Sturmian bounds for H₈⁷⁺ as a piece of the honeycomb lattice

Nuclei 1–8, each of charge 1, are fixed in the xy plane at (0,0), (0,2), (0,4), (0,6), (1,1), (1,3), (1,5) and (3,3), with x in units of 0.4 and y in units of 0.4√3. An electron in ℝ³, at distances r₁, …, r₈ from them, has H = −½Δ − 1/r₁ − … − 1/r₈ in atomic units. We enclose its ground energy E.

Bounds are rounded outwards (lower ones down, upper ones up), and the ratios Mv/v up for E's lower bound and down for its upper one. Gaps and percentages of −E come from the printed bounds.

The point group C₂v makes the sites within {1,4}, {2,3} and {5,7} equivalent. The table gives the distances Rᵢⱼ, the potential of the other charges Zⱼ, and ⟨H⟩ (rounded up) in each nucleus's own 1s orbital. Distances, overlaps and matrices are shown rounded, but used unrounded.
site | to 1 | to 2 | to 3 | to 4 | to 5 | to 6 | to 7 | to 8 | Σ Zⱼ/Rᵢⱼ | 1s energy
1 | 0 | 1.39 | 2.77 | 4.16 | 0.8 | 2.12 | 3.49 | 2.4 | 3.75 | −3.64
2 | 1.39 | 0 | 1.39 | 2.77 | 0.8 | 0.8 | 2.12 | 1.39 | 5.50 | −4.73
5 | 0.8 | 0.8 | 2.12 | 3.49 | 0 | 1.39 | 2.77 | 1.6 | 4.97 | −4.35
6 | 2.12 | 0.8 | 0.8 | 2.12 | 1.39 | 0 | 1.39 | 0.8 | 6.14 | −5.01
8 | 2.4 | 1.39 | 1.39 | 2.4 | 1.6 | 0.8 | 1.6 | 0 | 4.78 | −4.45
Site 6 gives E ≤ −5.01, and merging all 8 units of charge gives E ≥ −32.

In the inner product of −½Δ + k²/2, k/rᵢ = Σₙ Pᵢₙ/n, where Pᵢₙ projects on the n² Sturmians of shell n about site i (hydrogen orbitals, all with exponent k). So H ≥ −k²/2 exactly when K = Σ ZᵢPᵢₙ/n is at most k (Birman–Schwinger). Past shell N, replacing 1/n by 1/(N+1) raises K and gives a lower bound on E, while replacing it by 0 gives an upper bound. As Σₙ Pᵢₙ = 1, either leaves a finite matrix.

For N = 1, K ≤ 4 + ½Σ ZᵢPᵢ₁, and that sum's nonzero eigenvalues are those of Mᵢⱼ = S(Rᵢⱼ)Zⱼ, with the overlap S(R) = (1+kR)e^(−kR). For a positive v, the top one lies between the least and greatest (Mv)ᵢ/vᵢ (Collatz–Wielandt). At k = 4.7, S(0.8) = 0.111, S(1.39) = 0.011, S(1.6) = 0.0046, S(2.12) = 0.00052 and the rest are under 0.0005. Here are M, with its columns summed over equivalent sites, and a v:
M | 1,4 | 2,3 | 5,7 | 6 | 8 | v | Mv/v
1 | 1.000 | 0.011 | 0.111 | 0.001 | <0.001 | 1 | 1.123
2 | 0.011 | 1.011 | 0.111 | 0.111 | 0.011 | 1 | 1.256
5 | 0.111 | 0.111 | 1.000 | 0.011 | 0.005 | 1 | 1.238
6 | 0.001 | 0.222 | 0.022 | 1 | 0.111 | 1 | 1.356
8 | <0.001 | 0.022 | 0.009 | 0.111 | 1 | 1 | 1.143
So K ≤ 4 + 1.356/2 ≤ 4.7, and E ≥ −11.045.
For the upper bound, K ≥ Σ ZᵢPᵢ₁. At k = 2.3, S(0.8) = 0.451, S(1.39) = 0.173, S(1.6) = 0.118, S(2.12) = 0.045, S(2.4) = 0.026, S(2.77) = 0.013, S(3.49) = 0.0030 and S(4.16) = 0.00074. Here are M, with its columns summed over equivalent sites, and a v:
M | 1,4 | 2,3 | 5,7 | 6 | 8 | v | Mv/v
1 | 1.001 | 0.185 | 0.454 | 0.045 | 0.026 | 7 | 2.373
2 | 0.185 | 1.173 | 0.496 | 0.451 | 0.173 | 16 | 2.302
5 | 0.454 | 0.496 | 1.013 | 0.173 | 0.118 | 12 | 2.340
6 | 0.090 | 0.902 | 0.346 | 1 | 0.451 | 19 | 2.319
8 | 0.052 | 0.346 | 0.236 | 0.451 | 1 | 13 | 2.330
So K reaches 2.302 ≥ 2.3, and E ≤ −2.645.

More shells, with k tuned, give these bounds in interval arithmetic. Only functions invariant under C₂v are needed, as the ground state is positive.
N | functions | tail 8/(N+1) | lower | upper | gap/(−E) | time
1 | 5 | 4 | −10.8 | −2.6 | 136% | 40 ms
2 | 18 | 8/3 | −7.20 | −4.01 | 53% | 30 ms
3 | 44 | 2 | −6.42 | −4.97 | 24% | 30 ms
4 | 86 | 8/5 | −6.18 | −5.51 | 11% | 40 ms
6 | 236 | 8/7 | −6.08 | −5.95 | 2.1% | 90 ms
8 | 500 | 8/9 | −6.062 | −6.030 | 0.53% | 0.2 s
12 | 1498 | 8/13 | −6.0556 | −6.0483 | 0.12% | 2.2 s
13 | 1869 | 4/7 | −6.0551 | −6.0494 | 0.094% | 3.0 s
From N = 8 to 13 the gap falls like N^−3.6. The upper bound passes site 6's −5.01 by N = 4. An uncertified Ritz calculation in 344 Gaussians gives −6.0529.

A cut only misprices the weight beyond it. Here, uncertified, are the N = 13 trial state's weights ⟨Pᵢₙ⟩ in percent, the Gaussians' ⟨1/rᵢ⟩ = −∂E/∂Zᵢ, and the same derivative of the N = 2 lower bound.
site | n=1 | 2 | 3 | 4 | 5 | 6 | 7 | n>7 | ⟨1/rᵢ⟩ | at N=2
1 | 0.8 | 4.4 | 13.2 | 23.4 | 25.9 | 17.5 | 7.5 | 7.3 | 0.508 | 1.02
2 | 24.7 | 35.5 | 26.7 | 9.5 | 1.9 | 0.7 | 0.3 | 0.7 | 1.19 | 1.56
5 | 7.4 | 18.7 | 29.4 | 25.2 | 11.9 | 3.9 | 1.5 | 2.0 | 0.794 | 1.23
6 | 50.3 | 36.7 | 9.9 | 2.0 | 0.6 | 0.1 | 0.1 | 0.3 | 1.59 | 2.01
8 | 15.0 | 36.1 | 34.9 | 10.2 | 2.0 | 0.8 | 0.3 | 0.7 | 1.05 | 1.34
So ⟨−½Δ⟩ ≈ −6.053 + 2×0.508 + 2×1.19 + 2×0.794 + 1.59 + 1.05 ≈ 1.6. Cutting only some sites from 8 shells to 2 drops the lower bound from −6.062 to −6.622 for {1,4} (9.3% of −E), −6.308 for {5,7} (4.1%), −6.134 for {2,3} (1.2%), −6.100 for {8} (0.63%) and −6.072 for {6} (0.17%).

Changing the charge of {1,4}, at N = 8:
charge | E
0.25 | [−5.308, −5.292]
0.5 | [−5.557, −5.536]
0.75 | [−5.808, −5.782]
1 | [−6.062, −6.030]
1.25 | [−6.319, −6.280]
1.5 | [−6.582, −6.533]
E is concave in it, with slope −2⟨1/r₁⟩. So the chords from 1 to 0.25 and 1.5 prove 0.48 ≤ ⟨1/r₁⟩ ≤ 0.552.